Choosing N-representability conditions beyond P, Q and G: 8 electrons in 7 orbitals of the singlet [C]=C(C)F

The singlet C₃H₃F (SMILES [C]=C(C)F, with its heavy atoms numbered from the left). Its heavy atoms lie in the xy plane. Bond lengths in Å: C1–C2 1.28; C2–F 1.33. We keep 8 electrons in 7 localized RHF/6-31G orbitals, and freeze the other 22. Filled in the mean field: 1 = σ(C2–F), 2 = pz(F), 3 = sp(C1), 4 = πz(C1–C2). Empty: 5 = p(C1), 6 = πz*(C1–C2), 7 = σ*(C2–F).

H = Σ h_pq E_pq + ½ Σ (pq|rs)(E_pq E_rs − δ_qr E_ps), where E_pq = a_p†a_q + b_p†b_q, and a and b annihilate up and down electrons. Our bounds are for this finite model, defined by these rounded integrals, with h_pq = h_qp, (pq|rs) = (qp|rs) = (rs|pq) and all others zero. Repulsion integrals under 6 were replaced by their mean field. All energies are in millihartree.
h11 = −4649, h22 = −3893, h33 = −2721, h44 = −2941, h55 = −2613, h66 = −2731, h77 = −3256, h13 = −3, h15 = 48, h17 = 322, h24 = −100, h26 = −127, h35 = 15, h37 = 60, h46 = 161, h57 = −70
(11|11) = 896, (11|22) = 730, (11|33) = 217, (11|44) = 358, (11|55) = 258, (11|66) = 389, (11|77) = 746, (22|22) = 885, (22|33) = 184, (22|44) = 275, (22|55) = 211, (22|66) = 306, (22|77) = 610, (33|33) = 645, (33|44) = 402, (33|55) = 553, (33|66) = 438, (33|77) = 242, (44|44) = 473, (44|55) = 432, (44|66) = 477, (44|77) = 396, (55|55) = 606, (55|66) = 454, (55|77) = 290, (66|66) = 503, (66|77) = 424, (77|77) = 696
(12|12) = 66, (14|14) = 11, (16|16) = 14, (17|17) = 196, (26|26) = 26, (27|27) = 27, (34|34) = 36, (35|35) = 88, (36|36) = 56, (45|45) = 15, (46|46) = 143, (47|47) = 19, (56|56) = 18, (67|67) = 28
(11|13) = 6, (11|15) = −31, (11|17) = −134, (11|24) = 25, (11|26) = 59, (11|37) = −27, (11|46) = −118, (11|57) = −6, (22|13) = 9, (22|15) = −22, (22|17) = −204, (22|24) = 11, (22|26) = 110, (22|37) = −22, (22|46) = −74, (33|15) = 14, (33|17) = 32, (33|24) = −21, (33|26) = −36, (33|37) = 28, (33|46) = 133, (33|57) = −10, (44|17) = 69, (44|26) = −29, (44|35) = −8, (44|46) = −12, (44|57) = −7, (55|15) = 16, (55|17) = 43, (55|24) = −17, (55|26) = −34, (55|35) = −8, (55|37) = 17, (55|46) = 101, (55|57) = −7, (66|17) = 66, (66|26) = −27, (66|35) = −6, (66|57) = −9, (77|15) = −24, (77|17) = −44, (77|24) = 21, (77|26) = 36, (77|37) = −22, (77|46) = −127, (77|57) = −9
(12|14) = 12, (12|27) = −32, (12|47) = 12, (12|67) = −21, (13|17) = −10, (14|16) = −11, (14|47) = 14, (14|67) = −17, (15|46) = 11, (16|27) = −8, (16|36) = −6, (16|47) = −15, (16|67) = 17, (17|24) = 6, (17|26) = −52, (17|46) = −31, (17|57) = −9, (23|34) = −6, (23|36) = −8, (24|46) = −22, (26|46) = −10, (34|36) = 43, (36|67) = −6, (37|46) = 14, (45|56) = 14, (47|67) = −22

How cheaply can we bound the energy E of the lowest singlet to within 0.3? The variational 2-RDM (two-electron reduced density matrix) lower bound, or bootstrap, is a semidefinite program. Its unknowns are the one- and two-body moments (expectation values), and it minimizes ⟨H⟩ under conditions that the true state meets. The moments that it finds, the minimizer, need not be those of any state. They can be taken real, and averaged over spin rotations and the changes of orbitals' signs that leave H unchanged. We start with the sum rules ⟨N⟩ = 8, ⟨E_pq N⟩ = 8⟨E_pq⟩ and ⟨S²⟩ = 0, and with ⟨O†O⟩ ≥ 0 for every O that removes two electrons (the P condition), adds two (Q) or moves one (G). At each step we try further conditions, going on to larger ones, up to a limit, if none gains much. We shortlist them by their results, and from that list keep the cheapest that meets the target, or else the cheapest that gains at least half as much as the best.

For orbital 1, say, α1 = a1†a1, β1 = b1†b1, α1′ = 1 − α1, n1 = E11, m1 = 2 − n1, S1 is its spin, and s1 and d1 project on single and double occupation. A configuration lists the number of electrons in each orbital. The upper bound comes from a trial state, here the lowest singlet eigenvector, at −17136.590. Its main configurations, with their weights rounded down, are 2222000 93.3%, 2220020 3.1%, 2202200 1.9%, 0222002 0.58%, 1122011 0.19%, 2202020 0.17%. Numbers are computed in floating point unless they are called proved. Proved bounds are rounded outwards. Unproved energies and gains can be off by 1 in their last digit, as we round them so that they add up. Working uses the printed numbers, an expectation value given without working uses the unrounded moments, and a 0 may be a small number rounded.

Step 1. P, Q and G give −17142.757, which leaves a gap of 6.167. We show a few of the moments, rounded, in units of 10⁻⁴. We mostly pick ones that differ a lot from the trial state's, or that a test below depends on.
moment | meaning | trial state | minimizer
m3m4 | holes in sp(C1) times holes in πz(C1–C2) | 36 | 391
m3n6 | holes in sp(C1) times electrons in πz*(C1–C2) | 110 | 428
m4n5 | holes in πz(C1–C2) times electrons in p(C1) | 39 | 421
n5n6 | electrons in p(C1) times electrons in πz*(C1–C2) | 35 | 445
E43² | a pair from sp(C1) to πz(C1–C2) | 184 | 352
E63² | a pair from sp(C1) to πz*(C1–C2) | −821 | −1264
E71² | a pair from σ(C2–F) to σ*(C2–F) | −1565 | −1681
Against the trial state, the minimizer changes the terms of H that move no electrons by +8.41. Among the others, it saves most on moving a pair from sp(C1) to πz*(C1–C2) (−2.48), then a pair from σ(C2–F) to σ*(C2–F) (−2.28), then two electrons from sp(C1) and πz(C1–C2) to πz*(C1–C2) and σ*(C2–F) (−1.94).
With K = n5 + n6 + n7 electrons excited, ⟨K(K − 1)⟩/⟨K⟩ would be 1 for double excitations alone. It is 1.07 in the trial state and 2.02 in the minimizer, whose excitations come in larger bunches.

Erdahl's T1 condition is ⟨O†O + OO†⟩ ≥ 0 for any sum O of products of three annihilators. The three-body terms cancel. T2 is like T1, but for products of a creator followed by two annihilators. The negative eigenvalues of the whole T1 matrix, over spin orbitals, add up to −1960 in those units, with most weight on products of the orbitals 467 (9%), 345 (9%), 167 (6%) and 446 (6%). Those of T2 add up to −10517, led by 6†35 (5%), 3†46 (4%), 4†35 (4%) and 5†46 (4%).

To find the numbered tests, we scan thousands of simple inequalities at the minimizer, and pick a few that it breaks, favouring short ones with a large estimated gain. For contrast, we sometimes add one that it meets.

(1) Let T = S3 + S4 + S6, the spin of sp(C1), πz(C1–C2) and πz*(C1–C2), and X = s4 − s3 − s6. If just 4 is singly occupied, X = 1 and a spin is left over, so T² ≥ ¾. Otherwise X ≤ 0. So T² ≥ ¾X.
⟨T² − ¾X⟩ = ⟨(3/2) s3 + (3/2) s6 + 2 S3·S4 + 2 S3·S6 + 2 S4·S6⟩ = (3/2)(10) + (3/2)(20) + 2(−3) + 2(3) + 2(−15) = 15, so it holds. The trial state gives 57.

(2) This tests the amplitude for moving a pair from sp(C1) to πz(C1–C2) with the T2 operators u = b3†a4a6 and v = b4†a3a6, writing (u,v) for ⟨u†v + vu†⟩.
(u,u) = ⟨β3′α4α6 + β3α4′α6′⟩ = ⟨α4′ − β3′α4′ + β3′α6 − α4′α6⟩ = 379 − 99 + 108 − 377 = 11
(v,v) = ⟨α3β4′α6 + α3′β4α6′⟩ = ⟨α3′ − α3′β4′ − α3′α6 + β4′α6⟩ = 266 − 99 − 106 + 368 = 429
(u,v) = ⟨−a4†b4†b3a3⟩ = −176
For O = 3u + v, (O,O) = 9(11) + 429 + 6(−176) = −528, which is impossible. The trial state gives 180. Mixing in 528/708 ≈ 75% of the trial state would repair it, so alone it can close at most that much of the gap.

T2′ extends T2 by letting each of its two squares add its own single annihilators, on any of the same orbitals, to O. Braces limit O to some orbitals. Three sets in braces give the orbitals for each of O's three factors. Doublet or quartet limits O to that spin.
A condition's cost is its number of Lagrange multipliers: one for an equation or inequality, and r(r + 1)/2 for each spin block with r rows, which makes 3724 for P, Q and G. Its least eigenvalue is that of its matrix at the current minimizer, in the moments' units, with a row for each distinct product of operators. Its gain is the rise in the bound when we add it and solve again.
To search for good orbitals for a type of condition, we estimate the gains of many choices, solve with up to three of the most promising, and list the best. Other candidates may just take the orbitals of a numbered test. In all we solve with 14 conditions, and list 7.
condition | cost | least eigenvalue | gain
(2) alone | 1 | – | 0.379
T1 on {3,4,6} | 37 | −57 | 0.588
T2 on {3,6}†{5}{3,6,7} | 99 | −45 | 0.612
doublet T1 on {3,4}{3,5,6}{4,5,6} | 171 | −62 | 1.237
T2 on {3,5,6} | 423 | −75 | 0.802
T2 on {3,4,6} | 423 | −69 | 0.480
T2′ on {3,4,5,6}†{3}{4,5,6} | 606 | −59 | 0.719
We keep doublet T1 on {3,4}{3,5,6}{4,5,6}, and the gap falls to 4.930.

Step 2.
moment | meaning | trial state | minimizer
m1m4 | holes in σ(C2–F) times holes in πz(C1–C2) | 20 | 170
m1n5 | holes in σ(C2–F) times electrons in p(C1) | 8 | 230
m4n6 | holes in πz(C1–C2) times electrons in πz*(C1–C2) | 1358 | 1434
n5n7 | electrons in p(C1) times electrons in σ*(C2–F) | 11 | 238
E73E64 | electrons from sp(C1) to σ*(C2–F) and from πz(C1–C2) to πz*(C1–C2) | −379 | −1022
⟨K(K − 1)⟩/⟨K⟩ is 1.71, against 1.07 in the trial state.

The negative eigenvalues of T1 add up to −1451, led by 467 (13%), 135 (9%), 345 (7%) and 167 (6%). Those of T2 add up to −7139, led by 1†46 (3%), 6†35 (3%), 4†17 (3%) and 6†17 (3%).

(3) X = α1′ + β6 − β4′ takes integer values, so X(X − 1) ≥ 0.
⟨½X(X − 1)⟩ = ⟨β4′ − α1′β4′ + α1′β6 − β4′β6⟩ = 370 − 45 + 30 − 365 = −10, which is impossible. The trial state gives 9.1. So alone it can close at most 10/19.1 ≈ 52% of the gap.

We can ask that a few orbitals have a positive reduced density matrix, with only the electron numbers and spins that the other orbitals can complete. Its higher moments are new unknowns, shared with any other condition on those orbitals. The stability condition is ⟨[O†, [H, O]]⟩ ≥ 0 for every combination O of the E_pq, which keeps N and S and so can't lower the energy. A density matrix has a row for each allowed state. Higher moments are chosen to make the least eigenvalue as large as possible, even where kept conditions share them.
We solve with 27 conditions, and list 12.
condition | cost | least eigenvalue | gain
(3) alone | 1 | – | 0.017
T2 on {1,3} | 39 | −2.9 | 0.002
quartet T2 on {1,5,7} | 45 | −12 | 0.071
doublet T1 on {1}{1,3,4}{5,6,7} | 120 | −25 | 0.275
T2′ on {1,5,7}†{4}{6} | 142 | −14 | 0.047
T1 on {1,4,6,7} | 220 | −27 | 0.367
density matrices of {1,3,5}, {1,5,7}, {3,5,6} and {3,5,7} | 420 | −4.0 | 0.930
T2 on {3,5,6} | 423 | −15 | 0.102
T1 on {1,3,4,6,7} | 875 | −34 | 0.864
stability condition | 1225 | – | 0.000
quartet T2 on {1,3,4,6,7}†{1,5,6,7}{4,5,6,7} | 1275 | −33 | 1.069
doublet T1 on {1,3,7}{1,5,6}{1,4,5,6,7} | 1275 | −37 | 1.150
The last addition has cut the gain of T2 on {3,5,6} from 0.802 to 0.102. We keep the density matrices of {1,3,5}, {1,5,7}, {3,5,6} and {3,5,7}, and the gap falls to 4.000.

Step 3.
moment | meaning | trial state | minimizer
d6 | πz*(C1–C2) doubly occupied | 364 | 377
m4n5 | holes in πz(C1–C2) times electrons in p(C1) | 39 | 168
n5n6 | electrons in p(C1) times electrons in πz*(C1–C2) | 35 | 149
S4·S6 | spin correlation of πz(C1–C2) and πz*(C1–C2) | −5 | −20
E71² | a pair from σ(C2–F) to σ*(C2–F) | −1565 | −1645
⟨K(K − 1)⟩/⟨K⟩ is 1.42, against 1.07 in the trial state.

The negative eigenvalues of T1 add up to −765, led by 467 (9%), 167 (9%), 147 (8%) and 345 (7%). Those of T2 add up to −4249, led by 6†17 (4%), 4†17 (3%), 6†46 (3%) and 3†46 (3%).

(4) This tests the amplitude for moving two electrons from σ(C2–F) and πz*(C1–C2) to πz(C1–C2) and σ*(C2–F) with the T2 operators u = b6†a4a6, v = b2†a2a4, w = b6†a1a7 and x = b7†a1a6.
(u,u) = ⟨α4α6β6′ + α4′α6′β6⟩ = ⟨α6 − α4′α6 + α4′β6 − α6β6⟩ = 5
(v,v) = ⟨α2β2′α4 + α2′β2α4′⟩ = ⟨β2′ − α2′β2′ + α2′α4′ − β2′α4′⟩ = 23
(w,w) = ⟨α1β6′α7 + α1′β6α7′⟩ = ⟨α7 + α1′β6 − α1′α7 − β6α7⟩ = 7
(x,x) = ⟨α1α6β7′ + α1′α6′β7⟩ = ⟨α6 − α1′α6 + α1′β7 − α6β7⟩ = 409
(u,v) = ⟨a2†b6†b2a6⟩ = 8
(u,w) = ⟨a1†a7†a6a4⟩ = 1
(u,x) = ⟨−a4†b7†b6a1⟩ = −60
(v,w) = 0
(v,x) = 0
(w,x) = ⟨−a7†b7†b6a6⟩ = −39
For O = 5u − 2v + 2w + x, (O,O) = 25(5) + 4(23) + 4(7) + 409 − 20(8) + 20(1) + 10(−60) − 8(0) − 4(0) + 4(−39) = −242, which is impossible. The trial state gives 267. So alone it can close at most 242/509 ≈ 48% of the gap.

The Brillouin conditions are ⟨[H, E_pq]⟩ = 0, which holds in any eigenstate.
We solve with 18 conditions, and list 9.
condition | cost | least eigenvalue | gain
(4) alone | 1 | – | 0.163
(4) with any coefficients | 10 | −8.5 | 0.216
Brillouin conditions | 21 | – | 0.004
T1 on {1,4,6,7} | 220 | −18 | 0.247
T2 on {2,4,6}†{1,7}{1,3,7} | 345 | −20 | 0.400
T2 on {2,4,6} | 423 | −8.5 | 0.065
stability condition | 1225 | – | 0.000
quartet T2 on {1,2,4,6,7} | 1275 | −22 | 1.013
T2′ on {1,4,6,7}†{1,7}{4,6,7} | 1588 | −34 | 0.632
We keep quartet T2 on {1,2,4,6,7}, and the gap falls to 2.987.

Step 4.
moment | meaning | trial state | minimizer
m1m3 | holes in σ(C2–F) times holes in sp(C1) | 7 | 70
m4n5 | holes in πz(C1–C2) times electrons in p(C1) | 39 | 169
n5n6 | electrons in p(C1) times electrons in πz*(C1–C2) | 35 | 146
E63E76 | electrons from sp(C1) to πz*(C1–C2) and from πz*(C1–C2) to σ*(C2–F) | −4 | 75
E73E64 | electrons from sp(C1) to σ*(C2–F) and from πz(C1–C2) to πz*(C1–C2) | −379 | −853
Against the trial state, the minimizer changes the terms of H that move no electrons by +5.86. Among the others, it saves most on moving two electrons from sp(C1) and πz(C1–C2) to πz*(C1–C2) and σ*(C2–F) (−1.33), then an electron from πz(C1–C2) to πz*(C1–C2) (−1.24), then an electron from p(C1) to σ*(C2–F) (−1.03).
⟨K(K − 1)⟩/⟨K⟩ is 1.34, against 1.07 in the trial state.

The negative eigenvalues of T1 add up to −654, led by 167 (11%), 147 (9%), 345 (9%) and 356 (8%). Those of T2 add up to −3173, led by 4†17 (4%), 6†17 (4%), 3†34 (3%) and 6†35 (3%).

(5) This tests the amplitude for moving two electrons from sp(C1) and p(C1) to σ(C2–F) and σ*(C2–F) with the T2 operators u = b3†a1a7, v = b7†a5a7, w = b6†a1a6 and x = b1†a1a3.
(u,u) = ⟨α1β3′α7 + α1′β3α7′⟩ = ⟨α1′ − α1′β3′ − α1′α7 + β3′α7⟩ = 1
(v,v) = ⟨α5α7β7′ + α5′α7′β7⟩ = ⟨β7 + α5α7 − α5β7 − α7β7⟩ = 16
(w,w) = ⟨α1α6β6′ + α1′α6′β6⟩ = ⟨α6 − α1′α6 + α1′β6 − α6β6⟩ = 31
(x,x) = ⟨α1β1′α3 + α1′β1α3′⟩ = ⟨β1′ − α1′β1′ + α1′α3′ − β1′α3′⟩ = 16
(u,v) = ⟨−a1†b7†b3a5⟩ = −10
(u,w) = ⟨−a7†b6†b3a6⟩ = −15
(u,x) = ⟨−a7†b1†b3a3⟩ = 0
(v,w) = 0
(v,x) = 0
(w,x) = ⟨−a3†b6†b1a6⟩ = −5
For O = 6u + 3v + 2w + x, (O,O) = 36(1) + 9(16) + 4(31) + 16 + 36(−10) + 24(−15) + 12(0) + 12(0) + 6(0) + 4(−5) = −420, which is impossible. The trial state gives 397.

We solve with 33 conditions, and list 12. From a long list like this one we also drop some at random, but never the best of all.
condition | cost | least eigenvalue | gain
(5) with any coefficients | 10 | −9.3 | 0.058
T1 on {1,3,5,7} | 220 | −6.2 | 0.059
T2 on {1,3,4} | 423 | −17 | 0.037
stability condition | 1225 | – | 0.000
T2′ on {3,4,6,7}†{1}{1,3,5,6,7} | 1312 | −9.2 | 0.228
T2 on {3,4,6}†{1,7}{1,3,5,6,7} | 1407 | −19 | 0.450
T2 on {1,3,6,7}†{1,5}{3,6,7} | 1476 | −11 | 0.100
T1 on {1,3,4,5,6,7} | 2695 | −21 | 0.715
T2′ on {3,4,6,7}†{1,7}{1,3,5,6,7} | 3332 | −21 | 0.641
T1 on {5,6,7}{2,3,4,7}{1,2,3,4,6,7} | 3625 | −23 | 0.658
quartet T2 on {1,3,4,5,6,7} | 4095 | −31 | 1.006
all of T1 | 6958 | −30 | 1.401
We keep T1 on {1,3,4,5,6,7}, and the gap falls to 2.272.

Step 5.
moment | meaning | trial state | minimizer
n5 | electrons in p(C1) | 416 | 473
m4n5 | holes in πz(C1–C2) times electrons in p(C1) | 39 | 123
n5n6 | electrons in p(C1) times electrons in πz*(C1–C2) | 35 | 112
E64 | an electron from πz(C1–C2) to πz*(C1–C2) | 67 | 59
E75 | an electron from p(C1) to σ*(C2–F) | 47 | 88
⟨K(K − 1)⟩/⟨K⟩ is 1.28, against 1.07 in the trial state.

The negative eigenvalues of T1 add up to −218, led by 466 (8%), 356 (7%), 345 (6%) and 467 (6%). Those of T2 add up to −1485, led by 6†17 (4%), 4†17 (3%), 3†36 (3%) and 3†34 (3%).

We solve with 15 conditions, and list 11.
condition | cost | least eigenvalue | gain
Brillouin conditions | 21 | – | 0.007
density matrix of {2,3,4,6} | 902 | −0.22 | 0.192
stability condition | 1225 | – | 0.000
density matrices of {2,3,4,6} and {3,4,6,7} | 1804 | −0.30 | 0.292
T2′ on {1,3,6}†{4,6,7}{1,3,4,6} | 2863 | −3.4 | 0.018
quartet T2 on {1,3,4,5,6,7} | 4095 | −7.7 | 0.397
all of T1 | 6958 | −14 | 0.686
quartet T2 on {1,3,4,5,6,7}†{1,3,4,5,6,7}{2,3,4,5,6,7} | 8001 | −11 | 0.634
T2 on {3,4,6}†{1,2,3,4,6}{1,3,4,5,7} | 9279 | −13 | 0.201
quartet T2 | 10878 | −14 | 0.823
T2 on {1,3,4,5,6,7}†{1,3,4,6,7}{3,4,5,6,7} | 25005 | −12 | 0.680
We keep all of T1, and the gap falls to 1.586.

Step 6.
moment | meaning | trial state | minimizer
n5 | electrons in p(C1) | 416 | 461
m3n7 | holes in sp(C1) times electrons in σ*(C2–F) | 19 | 66
m4n5 | holes in πz(C1–C2) times electrons in p(C1) | 39 | 105
E64 | an electron from πz(C1–C2) to πz*(C1–C2) | 67 | 60
E75 | an electron from p(C1) to σ*(C2–F) | 47 | 81

The negative eigenvalues of T2 add up to −593, led by 6†17 (5%), 3†34 (4%), 4†17 (4%) and 3†36 (3%).

condition | cost | least eigenvalue | gain
Brillouin conditions | 21 | – | 0.001
stability condition | 1225 | – | 0.000
quartet T2 | 10878 | −7.5 | 0.394
all of T2 | 69874 | −15 | 1.489
We keep all of T2, and the gap falls to 0.097.

These six additions cost 81393, and meet the target. Leaving out each addition in turn would lose 0.000, 0.000, 0.000, 0.000, 0.002 and 1.489. So all of T1, the costliest that the target can spare, could now be dropped, which would save 6958 and leave a gap of 0.099. For comparison, P, Q and G would leave 1.776 with all of T1 at a cost of 6958, or 0.099 with all of T2′ at a cost of 74781.

For the conditions that we kept, the Lagrange multipliers write H as a constant plus terms with nonnegative expectation values (a sum-of-squares certificate, too long to print). Rounding them and the trial state, checking in exact arithmetic and rounding the result outwards proves −17136.688 ≤ E ≤ −17136.590.
Evaluating the certificate in the trial state shows where the remaining gap is, rounded so as to add up: 0.002 in P, 0.008 in Q, 0.015 in G, 0.005 in all of T1 and 0.067 in all of T2. The other conditions have under 0.001 each.